Ten quantum particles joined as a tree with six leaves: bounds from springs

Ten distinguishable particles of mass 1 move in the two-dimensional continuum at zero total momentum. They are bonded along 1–2, 1–3, 1–4, 1–5, 2–6, 2–9, 6–7, 6–8, 9–10, and H = Σpᵢ²/2mᵢ + Σ_bonds v(r), with ħ = 1. Bound the ground-state energy E for v = −1/r and v = r.

Bounds are rounded outwards (lower ones down, upper ones up), and the constants in their formulas in the safe direction. Percentages come from the printed numbers.

If the kinetic energy is at least Σap², with each p conjugate to its bond, then E is at least the sum of the lowest levels e(a) of ap² + v. The naive split divides each particle's 1/2m equally among its bonds. Any springs kr²/2 on the bonds give a split that wastes nothing: if their ground state has ⟨r²⟩ = D on a bond, then a = kD²/2 and p = Σₗ⟨rₗ·r⟩pₗ/⟨r²⟩ (optimized Hall–Post). In the tables D, a and e are rounded down in turn, and sums count each bond of a row. For k = 1 the normal modes' z = ω² solve (z − 1)³(z⁶ − 15z⁵ + 83z⁴ − 207z³ + 225z² − 85z + 10) = 0, and are 0.236, 0.338, 1, 1, 1, 1.83, 3.08, 4.16, 5.35, so Σω = ΣD ≈ 11.53.
bonds | naive a | D | a
1–2 | 1/8 + 1/6 = 7/24 | 1.16493 | 0.67853
1–3, 1–4, 1–5 | 1/8 + 1/2 = 5/8 | 1.30382 | 0.84997
2–6 | 1/6 + 1/6 = 1/3 | 1.19920 | 0.71904
2–9 | 1/6 + 1/4 = 5/12 | 1.24726 | 0.77782
6–7, 6–8 | 1/6 + 1/2 = 2/3 | 1.32575 | 0.87880
9–10 | 1/4 + 1/2 = 3/4 | 1.35405 | 0.91672

For v = −1/r, scaling gives e(a) = −1/a. The best springs obey k ∝ 1/D^(3/2), solved by iteration (0.1 s) and rounded.
bond | naive e | e at k = 1 | tuned k | D | a | e
1–2 | −3.4286 | −1.4738 | 1 | 1.2016 | 0.7219 | −1.3853
1–3 (×3) | −1.6000 | −1.1766 | 0.64 | 1.6177 | 0.8374 | −1.1942
2–6 | −3.0000 | −1.3908 | 0.9 | 1.2868 | 0.7451 | −1.3422
2–9 | −2.4000 | −1.2857 | 0.78 | 1.4161 | 0.7820 | −1.2788
6–7 (×2) | −1.5000 | −1.1380 | 0.59 | 1.7102 | 0.8628 | −1.1591
9–10 | −1.3334 | −1.0909 | 0.52 | 1.8550 | 0.8946 | −1.1179
Summing over bonds gives E ≥ −17.9620 (naive), −11.0470 (k = 1) and −11.0250 (tuned k). Parabolas α + 0.333 kr²/2 that touch v lie above it, so envelope theory gives Σα + Σω ≤ −8.2686 + 9.5531 × √0.333, and E ≤ −2.7558. A Gaussian with variances sD has ⟨H⟩ ≤ 2.3883/s − 9.0944/√s, so E ≤ −8.6576 at s = 0.276. Write it as exp(−ρ²/4s). Any function of this hyperradius ρ sees at most −0.53074∇² − 36.950/ρ in 18 dimensions, the operator that reproduces those terms, so E ≤ −8.9012. On a tree, a product of two-body ground states has no cross terms, so E ≤ 9 e(1) ≤ −9.0000.
Thus −11.0250 ≤ E ≤ −9.0000. Relative to the best upper bound, the three splits fall short by 100%, 23% and 23%, and the envelope misses by 69%. Tuning the springs closes 1% of the gap left at k = 1.

For v = r, scaling gives e(a) ≥ 1.73721 a^(1/3). The best springs obey k ∝ 1/√D, solved by iteration (0.09 s) and rounded.
bond | naive e | e at k = 1 | tuned k | D | a | e
1–2 | 1.152 | 1.52654 | 1 | 1.17110 | 0.68573 | 1.53192
1–3 (×3) | 1.485 | 1.64558 | 0.93 | 1.35050 | 0.84809 | 1.64437
2–6 | 1.204 | 1.55633 | 0.98 | 1.21454 | 0.72280 | 1.55904
2–9 | 1.297 | 1.59763 | 0.96 | 1.27323 | 0.77813 | 1.59785
6–7 (×2) | 1.517 | 1.66398 | 0.92 | 1.38044 | 0.87658 | 1.66258
9–10 | 1.578 | 1.68758 | 0.91 | 1.41730 | 0.91397 | 1.68589
Summing over bonds gives E ≥ 12.720 (naive), 14.63278 (k = 1) and 14.63297 (tuned k). Parabolas α + 0.901 kr²/2 that touch v lie above it, so envelope theory gives Σα + Σω ≤ 5.306 + 11.182 × √0.901, and E ≤ 15.921. A Gaussian with variances sD has ⟨H⟩ ≤ 2.7954/s + 12.959 √s, so E ≤ 14.689 at s = 0.571. Functions of its hyperradius see at most −0.62120∇² + 3.0972 ρ in 18 dimensions, so E ≤ 14.679. On a tree, a product of two-body ground states has no cross terms, so E ≤ 9 e(1) ≤ 15.635, as e(1) ≤ 1.73722.
Thus 14.63297 ≤ E ≤ 14.679. Relative to the best upper bound, the three splits fall short by 13%, 0.31% and 0.31%, and the envelope misses by 8.5%. Tuning the springs closes under 1% of the gap left at k = 1.